Making a bootstrap see the offset charge of a loop of three Josephson junctions

Superconducting islands 1 and 2 and the ground, 0, are joined by the junctions 1–0, 1–2 (two pairs at a time, flux phase π) and 2–0. A junction of the default area, 1, has capacitance C and Josephson energy 0.25, in units of e²/2C. A further capacitance C joins each of 1–0 and 2–0. H = 4(n − g)ᵀc⁻¹(n − g) + V, where c is the capacitance matrix in units of C, nⱼ = −i ∂/∂φⱼ counts Cooper pairs, with no cut-off, the offset charges are g = (0.5, 0.5), and
  V = −0.25 cos φ₁ − 0.25 cos φ₂ + 0.25 cos(2φ₁ − 2φ₂).
Bound the ground energy E₀.

Bounds, including those on the charging energy, ε and the shift, are rounded outwards (lower ones down, upper ones up). Gaps and percentages come from the printed numbers.

Here c = [3, −1; −1, 3], so the charging energy at g = 0 is 1.5n₁² + n₁n₂ + 1.5n₂². With the offsets it is 1.5n₁² + n₁n₂ + 1.5n₂² − 2n₁ − 2n₂ + 1. With uⱼ = exp(iφⱼ), n − g has the same commutators as n, so squares alone can't prove more than the ground energy at g = 0. But charges are integers, which makes each of these products P nonnegative:
  n₁(n₁ − 1), n₂(n₂ − 1), (n₁ + n₂ − 1)(n₁ + n₂ − 2), (n₁ − n₂)(n₁ − n₂ − 1)

Subtracting
  0.8n₁(n₁ − 1) + 0.8n₂(n₂ − 1)
leaves the charging energy 0.7n₁² + n₁n₂ + 0.7n₂² − 1.2n₁ − 1.2n₂ + 1, which is at least 0.4 for all real n. Its offset can only raise the energy, so E₀ ≥ 0.4 + min ε, where ε is the local energy of any exp F under 0.7n₁² + n₁n₂ + 0.7n₂² + V. Take
  F = 0.25 cos φ₁ + 0.25 cos φ₂ − 0.13 cos(2φ₁ − 2φ₂)
  ∂₁F = −0.25 sin φ₁ + 0.26 sin(2φ₁ − 2φ₂)
  ∂₂F = −0.25 sin φ₂ − 0.26 sin(2φ₁ − 2φ₂)
  ε = −0.05727 − 0.075 cos φ₁ − 0.075 cos φ₂ + 0.021875 cos 2φ₁ + 0.03125 cos(φ₁ + φ₂) − 0.03125 cos(φ₁ − φ₂) + 0.021875 cos 2φ₂ + 0.013 cos(2φ₁ − φ₂) + 0.013 cos(φ₁ − 2φ₂) + 0.042 cos(2φ₁ − 2φ₂) − 0.013 cos(3φ₁ − 2φ₂) − 0.013 cos(2φ₁ − 3φ₂) + 0.01352 cos(4φ₁ − 4φ₂)
A sum of squares proves ε ≥ −0.19, so E₀ ≥ 0.21. On the charge states (−1, 1), (0, 0), (0, 1), (1, 0), (1, 1),
  H = [3, 0, −0.125, 0, 0; 0, 1, −0.125, −0.125, 0; −0.125, −0.125, 0.5, 0, −0.125; 0, −0.125, 0, 0.5, −0.125; 0, 0, −0.125, −0.125, 1],
and the vector (0.05, 0.4, 1, 0.94, 0.4) gives E₀ ≤ 0.394.

Level L imposes ⟨O†O⟩ ≥ 0 on products of up to L of V's exponentials, or up to L − 1 and one charge, and ⟨O†PO⟩ ≥ 0 on products of up to L − 1. The duals are checked exactly. The gap is the distance to the best upper bound, relative to the shift E₀(g) − E₀(0) ≈ 0.426.

L | free moments | lower bound without P | with P | gap | seconds
1 | 23 | −0.12 | 0.17 | 0.50 | 0.03
2 | 138 | −0.0455 | 0.3670 | 0.033 | 0.8

A trial state with all |nⱼ| ≤ 15 gives E₀ ≤ 0.381. At g = 0, the last bound without P and a similar trial state put E₀(0) in [−0.0455, −0.0451], so the shift lies in [0.4121, 0.4265].

kept at level 2 (selected cases) | lower bound | part of the full gain
no P | −0.0455 | 0%
only ⟨P⟩ ≥ 0 | 0.3088 | 85.9%
only single islands' P | 0.3670 | 100%
only P = n₁(n₁ − 1) | 0.1994 | 59.4%
only P = n₂(n₂ − 1) | 0.1994 | 59.4%
only P = (n₁ + n₂ − 1)(n₁ + n₂ − 2) | −0.0455 | 0%
everything | 0.3670 | 100%

The last optimum without P has ⟨n⟩ = g, and its least ⟨P⟩ is ⟨n₂(n₂ − 1)⟩ = −0.23, which no integer charge allows.

As the first offset varies, with the products P shifted to follow it:

g₁ | E₀, from level 2 and a trial state
0 | [0.2169, 0.2184]
0.1 | [0.2221, 0.2235]
0.2 | [0.2402, 0.2419]
0.3 | [0.2761, 0.2785]
0.4 | [0.3288, 0.3341]